A Peierls distortion of the spinless t–V model on the honeycomb lattice at n = 1/2

Spinless fermions move on an infinite two-dimensional lattice with sites A, B, C and D in each cell. Each cell's bonds, with the far end's cell offset in brackets, are of two types:
  α: A–B, C–D, B–A(1,0), D–C(1,0)
  β: B–C, D–A(1,1)
Each site has three bonds.

  H = Σ_bonds [−t T_ij + V q_i q_j],

with T_ij = c†_i c_j + h.c. and q_i = n_i − ½. Here t = 1 and V = 2. There are n = 1/2 fermions per site, or 2 per cell, and e is the ground-state energy per site. A static distortion multiplies t by 1 + u on A–B and D–C(1,0), and by 1 − u on C–D and B–A(1,0), at an elastic cost Ku² per site, with |u| ≤ 1. For which K does the minimum of Φ = e(u) + Ku² provably lie at u ≠ 0, and where?

Bounds on e, Φ and |u| are rounded outwards (lower ones down, upper ones up), and the limits on K down. Gaps come from the printed numbers.

Lower bounds come from Anderson's argument. In a symmetry-averaged state equivalent terms have equal means, so one cell of H has the same mean as any cluster operator h with the same total coefficient for each type of term. That mean is at least the lowest level of h over all particle numbers. All sites are equivalent. At u ≠ 0 only the symmetries that keep the distortion count, so some types split. The coefficients are optimized on the sites D00 A01 B01 C01 A11 B11, and then on B00 C00 D00 A10 B10 C10 D10 A11 B11 A20 B20 C20 A21, in 3 s a point. Sites are named by position, so B10 is site B of cell (1,0). Upper bounds are from mean-field states or strips in matrix-product states of bond dimension up to 64. The gap between the two is given relative to the energy 1.075 that the undistorted trial state gains over uncorrelated sites, filled at random. These have energy 0.

At u = 0, with sites numbered from 1 as listed, the coefficients on six sites round to
  h = −2.34(T_23 + T_56)/2 − 1.66 T_35 − 2(T_15 + T_34)/2 + 2.44(q_2 q_3 + q_5 q_6)/2 + 5.56 q_3 q_5 + 4(q_1 q_5 + q_3 q_4)/2.
With 0, 1, 2, … fermions the lowest levels are about 3.00, −3.47, −4.70, −4.839, −4.70, −3.47, 3.00. The proved minimum gives e ≥ −4.8394/4 ≥ −1.210.

At u = 0.5, the coefficients on six sites round to
  h = −3(T_23 + T_56)/2 − 2(T_15 + T_34)/2 − T_35 + 4(q_2 q_3 + q_5 q_6)/2 + 4(q_1 q_5 + q_3 q_4)/2 + 4 q_3 q_5.
The levels are about 3.00, −2.69, −4.94, −5.083, −4.94, −2.69, 3.00. The proved minimum gives e ≥ −5.0826/4 ≥ −1.271.

The table's other lower bounds, including all those on 13 sites, come from separate certificates that are not shown. Unless stated otherwise, what follows uses the better lower bound in each row.
u | lower bound, 6 sites | lower bound, 13 sites | upper bound | gap
0 | −1.210 | −1.138 | −1.075 | 5.9%
0.1 | −1.215 | −1.140 | – | –
0.2 | −1.221 | −1.147 | −1.084 | 5.9%
0.3 | −1.233 | −1.159 | −1.096 | 5.9%
0.4 | −1.250 | −1.175 | −1.112 | 5.9%
0.5 | −1.271 | −1.195 | −1.133 | 5.8%
0.6 | −1.297 | −1.221 | −1.158 | 5.9%
0.8 | −1.360 | −1.285 | −1.225 | 5.6%
1 | −1.437 | −1.365 | – | –

The lattice distorts if some trial state has Φ below the lower bound at u = 0:
  u = 0.2: −1.084 is too high
  u = 0.3: −1.096 is too high
  u = 0.4: −1.112 is too high
  u = 0.5: −1.133 is too high
  u = 0.6: (−1.138 + 1.158)/0.6² proves it for K < 0.055
  u = 0.8: (−1.138 + 1.225)/0.8² proves it for K < 0.135
So u ≠ 0 for every K < 0.135. The bound from six sites would reach K < 0.023. If the trial energy at u = 0 were exact, the limit would be 0.234.

A symmetry reverses u, and e is concave in u since H is linear in it. So between grid points e lies above the chords of the lower bounds. At K = 0.11 the best trial state has Φ ≤ −1.225 + 0.11 × 0.8² ≤ −1.154.
range of u | slope of the chord | Φ is at least | verdict
0 to 0.1 | −0.02 | −1.139 | excluded
0.1 to 0.2 | −0.07 | −1.143 | excluded
0.2 to 0.3 | −0.12 | −1.150 | excluded
0.3 to 0.4 | −0.16 | −1.158 | possible
0.4 to 0.5 | −0.2 | −1.168 | possible
0.5 to 0.6 | −0.26 | −1.182 | possible
0.6 to 0.8 | −0.32 | −1.215 | possible
0.8 to 1 | −0.4 | −1.255 | possible
Solving for the crossings, and rounding outwards, leaves 0.35 ≤ |u| ≤ 1.

At K = 0.075, u = 0.8 gives Φ ≤ −1.177, which leaves 0.5 ≤ |u| ≤ 1. At K = 0.2, u = 0.8 gives Φ ≤ −1.097, which leaves every u. At K = 0.7, u = 0 gives Φ ≤ −1.075, which leaves |u| ≤ 0.37.